Stretching zero-point energy of carbonyl chloride fluoride

Consider the 3 bonds of carbonyl chloride fluoride (SMILES O=C(F)Cl), leaving out all other motion: 1 is C–O (1.172 Å, a = 2.32 Å⁻¹); 2 is C–F (1.331 Å, a = 2.26 Å⁻¹); 3 is C–Cl (1.738 Å, a = 1.76 Å⁻¹). With Δrᵢ a bond's extension and aᵢ its Morse parameter, let xᵢ = aᵢΔrᵢ ∈ ℝ, pᵢ = −i∂/∂xᵢ and yᵢ = 1 − exp(−xᵢ). Wilson's kinetic matrix and B3LYP/def2-TZVPP force constants, rounded and without couplings under 0.4%, give symmetric matrices g and f. In cm⁻¹, H = p·gp + y·fy, with

p·gp = 13.2p₁² + 11.7p₂² + 5.84p₃² − 8.2p₁p₂ − 6.8p₁p₃ − 3.7p₂p₃,
y·fy = 71700y₁² + 29100y₂² + 28000y₃² + 12000y₁y₂ + 11000y₁y₃ + 9100y₂y₃.

Bound its lowest eigenvalue E. All claims are about this model, not about experiment.

Bounds, including any figure marked "at least", are rounded outwards (lower ones down, upper ones up); within lower bounds, ε and d·η/2 are rounded up, and the bonds' energies down, while the full N is shrunk slightly. The percentages below come from the printed numbers.

Uncoupled, each bond would be a Morse oscillator with energy √(gᵢᵢfᵢᵢ) − gᵢᵢ/4, in all 969.551 + 580.573 + 402.916 = 1953.040. Since |2gᵢⱼpᵢpⱼ| ≤ ε(gᵢᵢpᵢ² + gⱼⱼpⱼ²) for ε = |gᵢⱼ|/√(gᵢᵢgⱼⱼ), and likewise for f, paying for the cross terms leaves the shares (0.282, 0.446, 0.388) of the gᵢᵢ and (0.745, 0.708, 0.717) of the fᵢᵢ. So E ≥ 444.98 + 326.58 + 212.71 = 984.27, and with one quantum in bond 3 the next level is at least 1406.31.

Completing a square with any vector field F(x) gives p·gp ≥ div F − F·g⁻¹F. Take F = N(y − η) for a matrix N with diagonal d, so that div F = Σdᵢ(1 − yᵢ), and put η = f⁻¹d/2. What remains is a quadratic form, and

E ≥ tr N − d·η/2 whenever f − Nᵀg⁻¹N ⪰ 0.

For N = diag(688.7, 412.6, 248.3) that matrix has the pivots 17900, 5030, 11.4, and E ≥ 1349.6 − 2.95. The choice N = √(gf) makes the matrix vanish. Its trace is half the sum of the harmonic frequencies 672.1, 1095.5, 1932.9, which before their rounding is at least 1850.25. It has d = (944.01, 547.28, 358.96) and η = (0.00563, 0.00761, 0.00407), whose unrounded values give d·η/2 ≤ 5.48. A rounded version that passes the test exactly is N = [943.99, −38.58, −32.52; −160.35, 547.27, −29.05; −178.37, −60.19, 358.95], which gives 1844.73.

From above, take the product of exp(−bᵢ(1 − mᵢ)xᵢ + bᵢyᵢ), with b = (73.7, 49.87, 69.24) and means ⟨y⟩ = m = (0.00574, 0.0081, 0.00478). Its energy is 974.22 (kinetic) + 974.26 (variances) + 6.12 (m·fm). Ritz's method multiplies it by polynomials in y. Each distance below is to the best opposite bound, 1844.77 or 1845.12, relative to the anharmonic correction 5.48.

method | bound | distance | time
N diagonal | ≥ 1346.65 | 9100% | 20 ms
N full (9 entries) | ≥ 1844.77 | 6.4% | 3 ms
degree 0 (1 function) | ≤ 1954.7 | 2010% | 20 ms
degree 2 (10 functions) | ≤ 1856.4 | 212% | 20 ms
degree 4 (35 functions) | ≤ 1846.5 | 32% | 20 ms
degree 6 (84 functions) | ≤ 1845.30 | 9.7% | 20 ms
degree 8 (165 functions) | ≤ 1845.14 | 6.8% | 30 ms
degree 12 (455 functions) | ≤ 1845.12 | 6.4% | 30 ms

Temple's inequality cannot start, since 1406.31 is 439 below the trial energy. So 1844.77 ≤ E ≤ 1845.12 for carbonyl chloride fluoride, and the uncoupled value is too high by at least 100.

Forcing some entries of N to zero, and maximizing its trace again, shows what the 3 kinds of pair with the largest |NᵢⱼNⱼᵢ| are worth; the loss is the fall in the lower bound. Couplings are relative to the geometric mean of the diagonal, and the correlation of the y's is the Ritz state's.

pairs | bonds | in g | in f | correlation | loss
(1,2) | C–O, C–F | −0.330 | 0.131 | −0.219 | 170
(1,3) | C–O, C–Cl | −0.387 | 0.123 | −0.235 | 200
(2,3) | C–F, C–Cl | −0.224 | 0.159 | −0.213 | 81

Gaps and ratios use the printed bounds unless stated. Intermediate decimals and uncertified values are each rounded from full precision. The final lower bound is that of the full N, kept to eight decimals. The rounded N that is printed proves less.